A three-state model of the electron repulsion of Cl₂⁺, bounded by hand

Cl₂⁺ has a bond of 1.91 Å along z. Take the Coulomb Hamiltonian Ĥ of 9 electrons (24 more are frozen) in 6 orbitals: 5σg² 2πu⁴ 2πg³ of Hartree–Fock (ROHF) in cc-pVTZ, and the virtual combination with the largest summed exchange integrals with them. A is the electron repulsion, Σ1/r_ij over pairs of the 9 active electrons (in Eh).

Keep only the ROHF determinant Φ and the normalized parts 5σg 2πu → 2πg 5σu of ĤΦ and 5σg² → 5σu² of AΦ. In that order, rounding defines a finite model. With rows separated by semicolons, the energy above Φ's, in 0.01 Eh, is
H = [0, 14, 12; 14, 85, 13; 12, 13, 120],
and A = 13.289 + 0.01B, with
B = [0, 14, 12; 14, 27, 13; 12, 13, 41].
Enclose ⟨B⟩ in the lowest eigenvector ψ of H, whose eigenvalue is E₀. Bounds are rounded outwards.

The bounds on s² and 2sΔ, and the second proof's energy U, are rounded up before they are used. Widths and the percentage come from the printed numbers.

Without its first row and column, H has Gershgorin discs that start at 85 − 13 = 72 and 120 − 13 = 107. By interlacing, its second eigenvalue is at least β = 72. The discs of B give −26 ≤ B ≤ 66. A trial vector with mean energy U and variance σ² is within an angle of ψ whose sine s obeys s² ≤ σ²/(σ² + (β − U)²). If B has mean b and variance Δ² in it, splitting ψ along and across it gives b − 2sΔ − s²(b + 26) ≤ ⟨B⟩ ≤ b + 2sΔ + s²(66 − b).

Φ itself has U = b = 0, σ² = 14² + 12² = 340 and Δ² = 14² + 12² = 340. So s² ≤ 340/(340 + 72²) ≈ 0.0616, 2sΔ ≤ 9.16, and ⟨B⟩ lies in [−11, 14].

First-order perturbation theory gives (1, −14/85, −12/120), and 20 times that rounds to v = (20, −3, −2). Then v·v = 413, Hv = (−66, −1, −39) and Bv = (−66, 173, 119), so U = −1239/413 ≈ −3.00000, σ² = 5878/413 − U² ≈ 5.2324, b = −2077/413 ≈ −5.029 and Δ² = 48446/413 − b² ≈ 92.01. So s² ≤ 5.2324/(5.2324 + 75²) ≈ 0.000930, 2sΔ ≤ 0.586, and ⟨B⟩ lies in [−5.7, −4.3].

Correcting each entry but the first by its residual over H_ii − U gives (20, −3 + 10/88, −2 + 45/123), and 5 times that rounds to v = (100, −14, −8). Then v·v = 10260, Hv = (−292, 106, 58) and Bv = (−292, 918, 690), so U = −31148/10260 ≈ −3.035867, σ² = 99864/10260 − U² ≈ 0.51684, b = −47572/10260 ≈ −4.637 and Δ² = 1404088/10260 − b² ≈ 115.4. So s² ≤ 0.51684/(0.51684 + 75.036²) ≈ 9.18×10⁻⁵, 2sΔ ≤ 0.206, and ⟨B⟩ lies in [−4.85, −4.42].

Correcting each entry but the first by its residual over H_ii − U gives (100, −14 − 63.5/88, −8 − 33.7/123), and 5 times that rounds to v = (500, −74, −41). Then v·v = 257157, Hv = (−1528, 177, 118) and Bv = (−1528, 4469, 3357), so U = −781936/257157 ≈ −3.04069498, σ² = 2380037/257157 − U² ≈ 0.0093644, b = −1232343/257157 ≈ −4.792 and Δ² = 33576194/257157 − b² ≈ 107.6. So s² ≤ 0.0093644/(0.0093644 + 75.041²) ≈ 1.67×10⁻⁶, 2sΔ ≤ 0.0269, and ⟨B⟩ lies in [−4.820, −4.765].

A second proof needs no gap. If H + λB − L is positive, its mean in ψ gives λ⟨B⟩ ≥ L − E₀ ≥ L − U, with U = −3.04069 from the last v. Each L is just under the lowest eigenvalue of H + λB, found numerically, at the best of 12 round λ of each sign. For λ = 0.01 and L = −3.08865 that matrix is [3.08865, 14.14, 12.12; 14.14, 88.35865, 13.13; 12.12, 13.13, 123.49865]. Eliminating from the last row up, exactly but shown rounded, leaves [1.899209, 12.851439; 12.851439, 86.962708], and finally 1.899209 − 12.851439²/86.962708 ≈ 1×10⁻⁵. All pivots are positive, so ⟨B⟩ ≥ (−3.08865 + 3.04069)/0.01 = −4.796.

For λ = −0.01 and L = −2.99315 that matrix is [2.99315, 13.86, 11.88; 13.86, 87.72315, 12.87; 11.88, 12.87, 122.58315]. Eliminating from the last row up, exactly but shown rounded, leaves [1.841814, 12.612719; 12.612719, 86.371929], and finally 1.841814 − 12.612719²/86.371929 ≈ 4×10⁻⁶. All pivots are positive, so ⟨B⟩ ≤ (−2.99315 + 3.04069)/(−0.01) = −4.754.

The second proof's interval is 1.3 times narrower than the first proof's best. Together they put ⟨B⟩ in [−4.796, −4.765], and this model's ⟨A⟩ in [13.24104, 13.24135] Eh. Diagonalization (uncertified) gives E₀ = −3.04080, a second eigenvalue of 81.7 against β = 72, and ⟨B⟩ = −4.775, of whose size the width is 0.65%. With all ²B₃g states of these orbitals, ⟨A⟩ would be 13.242; the bounds cover neither the truncation nor the rounding.